Consistent marginals for a spin-½ Heisenberg branched chain with five sites and two pendant spins per cell

Each cell n ∈ ℤ has spins aₙ, bₙ, cₙ, dₙ and fₙ of length ½ (ħ = 1), and

H = Σₙ [aₙ·bₙ + bₙ·cₙ + bₙ·dₙ + fₙ·bₙ₊₁ + dₙ·fₙ].

Bound the ground-state energy per cell, e, by requiring a cluster's density matrix to look translation invariant.

Gaps and percentages come from the printed, rounded numbers, unless stated otherwise.

On the consecutive sites b₁, c₁, d₁, f₁, a₂, b₂, c₂, d₂ (written b₁…d₂), sharing each term equally among its copies gives

K = a₂·b₂ + (1/2) (b₁·c₁ + b₂·c₂ + b₁·d₁ + b₂·d₂) + f₁·b₂ + d₁·f₁,

whose translates add up to H. The lowest sectors of K begin at −2.033 for total spin 0 (14 multiplets), −2.171 for 1 (28) and −1.775 for 2 (20). So e ≥ −2.171 (bounds are verified and rounded outwards). Averaged over translations, the true state has the same reduced density matrix (marginal) on b₁c₁d₁ and b₂c₂d₂, and minimizing ⟨K⟩ under that condition raises the bound to −2.011. To see what matters, each row below requires one more operator to have the same mean on all its copies in the cluster. Each was picked for its gain and simplicity, from up to 13 tried at that step.

operator | copies' means in the previous optimal density matrix | e ≥ | part of the full gain so far | lost if only this row is dropped (from unrounded values)
bₙ·cₙ | −0.71, −0.27 | −2.037 | 84% | 92%
cₙ·dₙ | 0.182, 0.235 | −2.029 | 89% | 13%
bₙ·dₙ | −0.37, −0.22 | −2.011 | 100% | 11%

The multipliers of these conditions add terms that cancel between translates. Rounded, they give the certificate

K′ = a₂·b₂ + b₂·c₂ + 0.28 b₁·d₁ + 0.72 b₂·d₂ + f₁·b₂ + d₁·f₁ − 0.38 c₁·d₁ + 0.38 c₂·d₂.

The lowest sectors of K′ begin at −2.013 for total spin 0, −2.010 for 1 and −1.939 for 2. So e ≥ −2.013. The last row's −2.011 uses the multipliers before rounding, in a separate certificate.

Matrix-product states of bond dimension χ give e ≤ −1.928 (χ = 2), −1.973 (χ = 4), −1.981 (χ = 8), −1.9830 (χ = 16) and −1.9833 (χ = 32). The best product state found has −1.2500, so the correlation energy is about 0.7333. The table's three lower bounds impose no condition, equal means for the terms of H, and equal marginals. The gap from the third to −1.9833 is given relative to the correlation energy.

best cluster tried of each length | states | no condition | terms of H | marginals | gap | time
d₁…d₂ | 64 | −2.097 | −2.097 | −2.097 | 16% | 0.04 s
d₁…f₂ | 128 | −2.037 | −2.037 | −2.037 | 7.3% | 0.04 s
b₁…d₂ | 256 | −2.171 | −2.031 | −2.011 | 3.8% | 0.09 s
a₁…d₂ | 512 | −2.073 | −2.029 | −2.004 | 2.8% | 0.2 s
f₁…d₃ | 1024 | −2.081 | −2.028 | −2.004 | 2.8% | 0.2 s
a₁…a₃ | 2048 | −2.108 | −2.012 | −1.995 | 1.6% | 1 s
c₁…d₃ | 4096 | −2.047 | −2.011 | −1.9925 | 1.3% | 6 s

Hence −1.9925 ≤ e ≤ −1.9833. The lower bound comes from the marginals on c₁…d₃, by a separate certificate that is not printed. On c₁…d₃, operators outside H close 67% of the gap left at −2.011.

uncertified mean | optimum on 8 spins | on 12 | trial state
aₙ·bₙ | −0.431 | −0.433 | −0.439
bₙ·cₙ | −0.437 | −0.441 | −0.439
bₙ·dₙ | −0.271 | −0.252 | −0.243
fₙ·bₙ₊₁ | −0.257 | −0.251 | −0.243
dₙ·fₙ | −0.614 | −0.616 | −0.620
cₙ·dₙ | 0.194 | 0.180 | 0.172

The optimum has entropy 1.74 bits on b₁…d₂ but 2.03 on b₁c₁d₁, a drop that no translation-invariant state can have. On c₁…d₃ the drop is 0.75 bits.